Barta's bound for the XXZ model on a 14-site fragment of the kagome lattice

For 14 spins 1/2, H = Σ (−SᵢˣSⱼˣ − SᵢʸSⱼʸ + 0.5 SᵢᶻSⱼᶻ) over 19 bonds: the path 6–7–…–10, 1–2, 2–3, 2–5, 3–5, 4–6, 4–7, 5–8, 5–9, 7–11, 8–11, 9–12, 10–12, 11–13, 11–14, 13–14. Bound the lowest energy E with total Sᶻ = 0, and the step from E to the lowest energy with Sᶻ = 1.

Bounds are rounded outwards (lower ones down, upper ones up) unless marked “about”, and the stars' minima are rounded down. Errors and the step's range come from the printed bounds.

Every exchange element is −1/2, though the graph has odd loops, so E ≥ min Hψ/ψ for any ψ > 0 on the 3432 configurations with 7 spins down. If a counts antiparallel bonds, ψ = 1 has Hψ/ψ = 2.375 − 0.75a. As a is at most 13 and averages 19×2×7×7/(14×13) = 133/13, −7.375 ≤ E ≤ −5.298.

Take ψ = tᵃ with t = 1.21. Exchanging an antiparallel bond's spins adds −½t^(the change in a) to the diagonal energy. The worst configuration at each a:
a | configurations | down spins of the worst | Hψ/ψ
13 | 554 | {1,3,4,7,8,10,13} | −0.875 − ½(10 + t⁻¹ + 2t⁻²) ≥ −6.972
12 | 446 | {1,2,4,7,8,10,13} | −0.625 − ½(2t + 8 + 2t⁻²) ≥ −6.519
11 | 670 | {1,3,4,7,8,10,11} | −0.375 − ½(5t² + 5 + t⁻¹) ≥ −6.949
10 | 590 | {1,2,4,7,8,10,11} | −0.125 − ½(5t² + 2t + 3) ≥ −6.496
9 | 460 | {1,4,7…11} | 0.125 − ½(t⁴ + 5t² + 3) ≥ −6.108
8 | 388 | {1,2,5,7,8,9,11} | 0.375 − ½(7t² + t) ≥ −5.355
7 | 148 | {1,7…12} | 0.625 − ½(2t⁴ + 5t²) ≥ −5.179
6 | 148 | {3…9} | 0.875 − ½(2t⁴ + t³ + 2t² + t) ≥ −4.224
5 | 14 | {2…8} | 1.125 − ½(2t⁴ + 3t²) ≥ −3.215
4 | 10 | {1…7} | 1.375 − ½(2t⁴ + 2t²) ≥ −2.233
3 | 2 | {2,3,5,8,9,10,12} | 1.625 − ½(2t⁴ + t²) ≥ −1.251
2 | 2 | {1,2,3,5,9,10,12} | 1.875 − ½(2t⁴) ≥ −0.269
So E ≥ −6.972. Raising t worsens the row a = 11, and lowering it a = 13. Numerically, those values of a hold 18% and 60% of the true state's weight.

For comparison, a star of d bonds with Sᶻ = m has its lowest level at −Δ/4 − ½√((d+1)²/4 + (Δ² − 1)m²) if |m| ≤ (d − 1)/2, where Δ = 0.5 is the zz coupling. Its polarized states, at Δd/4, lie higher. H is half the sum of the stars of 1, 2, 3 and 4 bonds around every site, with the minima −0.125 − 2/4, −0.125 − ½√(1.5² − 0.75×0.5²), −0.125 − 4/4 and −0.125 − ½√(2.5² − 0.75×0.5²), so E ≥ ½(−0.625 − 7×0.844 − 1.125 − 5×1.357) = −7.2215.

The eigenvector certifies −6.38808 ≤ E ≤ −6.38807. Barta's and Rayleigh's bounds, each optimized, with parameters counted after symmetry and errors relative to that upper end:
  tᵃ (1 parameter): −6.967 (9.1%) and −6.174 (3.4%)
  a factor per bond (13 parameters, 0.1 s): −6.662 (4.3%) and −6.332 (0.88%)
  + pairs at distance 2 (25 parameters, 0.1 s): −6.479 (1.4%) and −6.3781 (0.16%)
  + all pairs (32 parameters, 0.2 s): −6.444 (0.88%) and −6.3869 (0.018%)
Rayleigh's best t is about 1.412, and at its unrounded value Barta's bound is about −8.3.

With 6 spins down, such functions give [−6.336, −6.252]. So by them alone the step lies between −6.336 + 6.3869 = 0.0509 and −6.252 + 6.444 = 0.192. That sector's eigenvector certifies [−6.25390, −6.25389], and the two eigenvectors narrow the difference to [0.13417, 0.13419].